Ranking 4 shapes of H₈⁷⁺

Shape I: Sites 1–8 are fixed at (0,1,3), (1,0,2), (2,1,1), (2,3,3), (3,0,0), (3,2,2), (4,3,1) and (5,2,0), in units of 1.4/√3.
Shape II: Sites 1–8 are fixed at (0,2,2), (1,1,1), (1,3,3), (2,0,2), (2,2,0), (2,4,2), (3,3,1) and (4,2,2), in units of 1.4/√3.
Shape III: Sites 1–8 are fixed at (0,1,2), (1,2,1), (2,1,0), (2,3,2), (3,0,1), (3,2,3), (4,1,2) and (5,2,1), in units of 1.4/√3.
Shape IV: Sites 1–8 are fixed at (0,1,3), (1,0,2), (1,2,0), (2,1,1), (3,2,2), (4,1,3), (4,3,1) and (5,0,2), in units of 1.4/√3.
Each site holds a proton. An electron in ℝ³ has H = −½Δ − Σ Zᵢ/rᵢ in atomic units, Zᵢ being the 8 charges and rᵢ its distances to them. How do I, II, III and IV rank by the ground energy E, and by E + U with the nuclear repulsion U?

Bounds are rounded outwards (lower ones down, upper ones up). Differences and the percentage come from the printed bounds.

First, each one's point group, its repulsion, and the upper bound from an atomic orbital exp(−Zᵢrᵢ) on the best site:
I (Ci): U = 7/1.4 + 10/√(15.68/3) + 4/√(21.56/3) + 4/√(37.24/3) + 2/√15.68 + 1/√(68.6/3) is in [12.715694, 12.715695]. Site 3 feels the potential 3/1.4 + 3/2.29 + 1/2.68 ≈ 3.83, and gives E ≤ −3.96.
II (Cs): U = 8/1.4 + 11/√(15.68/3) + 7/√(21.56/3) + 2/√(31.36/3) is in [13.755537, 13.755538]. Site 2 feels the potential 3/1.4 + 2/2.29 + 2/2.68 ≈ 3.76, and gives E ≤ −3.90.
III (C₂h): U = 8/1.4 + 10/√(15.68/3) + 7/√(21.56/3) + 2/√(31.36/3) + 1/4.2 is in [13.556224, 13.556225]. Site 2 feels the potential 3/1.4 + 2/2.29 + 1/2.68 + 1/3.23 ≈ 3.70, and gives E ≤ −3.84.
IV (C₂): U = 7/1.4 + 8/√(15.68/3) + 6/√(21.56/3) + 2/√(31.36/3) + 2/√(37.24/3) + 2/√15.68 + 1/4.2 is in [12.666830, 12.666831]. Site 4 feels the potential 3/1.4 + 3/2.29 + 1/2.68 ≈ 3.83, and gives E ≤ −3.96.

By Lieb's monotonicity theorem, E can't fall if none of the 28 distances shrinks. No matching of equal nuclei does that for any two of I, II, III and IV.

Write E = −k²/2. Relative to −½Δ + k²/2, each k/rᵢ has the eigenvalue 1/n on the nth shell of Sturmians (hydrogen orbitals with exponent k) about its site. Raising these to 1/(N+1) past shell N can only strengthen the attraction, and dropping them only weaken it, so finite matrices enclose E (Birman–Schwinger). The table has these enclosures, and how many of the 6 pairs they order.
N | I | II | III | IV | by E | by E+U | time
2 | [−5.92, −2.54] | [−5.94, −2.74] | [−5.94, −2.71] | [−5.92, −2.54] | 0 | 0 | 50 ms
4 | [−4.52, −3.92] | [−4.68, −4.29] | [−4.65, −4.20] | [−4.53, −3.94] | 0 | 4 | 60 ms
6 | [−4.432, −4.358] | [−4.626, −4.581] | [−4.579, −4.525] | [−4.439, −4.371] | 5 | 5 | 0.2 s
9 | [−4.418, −4.401] | [−4.615, −4.603] | [−4.568, −4.554] | [−4.425, −4.410] | 5 | 6 | 2.1 s

N = 9 leaves open I/IV in E. The ground state is invariant under its point group, and the same shells give a floor ρ under the second invariant level. So an invariant Gaussian trial function with variance σ² has Temple's E ≥ ⟨H⟩ − σ²/(ρ − ⟨H⟩).
I: 452 functions (22 s) give E ≤ ⟨H⟩ ≤ −4.4118030 and σ² ≤ 8.51×10⁻⁵; with ρ = −3.2, E(I) ≥ −4.4118030 − 8.51×10⁻⁵/1.211803 ≥ −4.411874.
IV: 452 functions (22 s) give E ≤ ⟨H⟩ ≤ −4.4195878 and σ² ≤ 7.28×10⁻⁵; with ρ = −3.45, E(IV) ≥ −4.4195878 − 7.28×10⁻⁵/0.9695878 ≥ −4.419663.

With the best bounds above, the differences in E are III − II in [0.035, 0.061], IV − III in [0.134, 0.149] and I − IV in [0.00771, 0.00786]. So II < III < IV < I. The widest enclosure is 7.3% of the least difference between II and I, 0.191126. Despite a smaller U, IV binds the electron better than I. The single orbitals wrongly put I below II, IV below II, I below III and IV below III. The differences in E + U are I − IV in [0.05657, 0.05673], III − I in [0.684, 0.699] and II − III in [0.138, 0.165]. So IV < I < III < II.